The transverse-field Ising model on a polyhedron of 20 triangles and 4 quadrilaterals, at Γ = 2

With Pauli matrices on 16 sites, H = C − Γ Σ Xᵢ and C = Σ J ZᵢZⱼ over 38 bonds:
J = −1 on the path 1–2–…–16, 1–3, 1–6, 2–6, 2–8, 2–13, 3–5, 3–12, 3–13, 4–6, 5–7, 5–12, 6–8, 7–9, 7–11, 8–14, 9–11, 9–14, 9–16, 10–15, 11–15, 12–15, 13–15, 14–16
Bound the lowest energy E₀.

Bounds are rounded outwards (lower ones down, upper ones up), and the values g(b) are rounded down before they are summed. Errors come from the printed bounds.

C is least, −38, in 2 configurations, such as all up. So −38 − 16×2 = −70 ≤ E₀ ≤ −38. Give each site half of its bonds' energy, of size at most ½Σ|J|. Xᵢ anticommutes with that, so E₀ ≥ −4×√(2² + 1.5²) − 8×√(2² + 2.5²) − 4×√(2² + 3²) ≥ −50.035.

No off-diagonal element is positive, so E₀ ≥ min Hψ/ψ over configurations, for any ψ > 0 (Barta). Take ψ = r^(C/2) with r = 0.7802. If flipping site i raises C by 2bᵢ, then Hψ/ψ = Σ g(bᵢ) with g(b) = −b/2 − 2×0.7802ᵇ, which is at least −3.452 at b = 6, −3.079 at 5, −2.742 at 4, −2.45 at 3, −2.218 at 2, −2.061 at 1, −2 at 0, −2.064 at −1, −2.286 at −2, −2.712 at −3, −3.398 at −4, −4.419 at −5, −5.868 at −6. The worst configuration at 9 of the 26 values of C:
C | configurations | down spins of the worst | Hψ/ψ
−38 | 2 | {} | 4g(6) + 8g(5) + 4g(3) ≥ −48.24
−32 | 8 | {1} | 2g(6) + 7g(5) + 2g(4) + 4g(3) + g(−3) ≥ −46.453
−28 | 16 | {2} | 2g(6) + 5g(5) + 2g(4) + 5g(3) + g(1) + g(−5) ≥ −46.513
−16 | 528 | {2,9} | g(6) + 2g(5) + 2g(4) + 5g(3) + 4g(1) + g(−5) + g(−6) ≥ −45.875
−14 | 722 | {3,6} | 2g(6) + 2g(5) + 6g(3) + 2g(1) + 2g(−1) + 2g(−6) ≥ −47.748
−6 | 3994 | {2,5,9} | g(6) + 4g(3) + 2g(2) + 6g(1) + 2g(−5) + g(−6) ≥ −44.76
2 | 8356 | {3,6,10,14} | 3g(3) + 2g(2) + 5g(1) + 2g(−1) + g(−3) + g(−5) + 2g(−6) ≥ −45.086
10 | 2168 | {3,6,9,15} | 8g(1) + 4g(−1) + 4g(−6) ≥ −48.216
18 | 10 | {3,5,6,8,9,11,13,15} | 6g(−1) + 4g(−2) + 4g(−3) + 2g(−5) ≥ −41.214
The other 17 values of C give at least −47.362, so Barta's bound is E₀ ≥ −48.24.

The eigenvector certifies −45.15321 ≤ E₀ ≤ −45.15320. It has mean X ≈ 0.45, and weight ≈ 0.42 on the 2 minima of C. Optimized Barta and Rayleigh bounds, with sizes counted after symmetry, and errors from that upper end relative to the 7.1532 that it gains below −38:
  log ψ ∝ C (1 parameter, 0.1 s): −48.226 (43%) and −44.196 (13%)
  a weight per bond (6 parameters, 0.2 s): −47.272 (30%) and −44.233 (13%)
  + ZᵢZⱼ at distance 2 (18 parameters, 0.5 s): −46.087 (13%) and −44.889 (3.7%)
  + all ZᵢZⱼ (26 parameters, 0.3 s): −45.948 (11%) and −44.945 (2.9%)
  + any function of each bᵢ (37 parameters, 1 s): −45.266 (1.6%) and −45.123 (0.42%)
Minimizing ⟨H⟩ subject only to ⟨O†O⟩ ≥ 0 needs no enumeration. It gives −45.789 (8.9%; 82 moments) with O spanned by 1 and single Paulis, −45.789 (8.9%; 233 moments, 0.1 s) with bond ZZ too and −45.206 (0.74%; 1979 moments, 7 s) with all bond strings.

The two simple lower bounds at other fields, each retuned:
Γ | anticommutation ≥ | r | Barta ≥ | E₀ ≤
0.25 | −38.23 | 0.53 | −38.26 | −38.11
1 | −41.41 | 0.683 | −40.87 | −39.79
3 | −61.63 | 0.8379 | −59.13 | −54.22
10 | −164.68 | 0.9488 | −162.90 | −161.04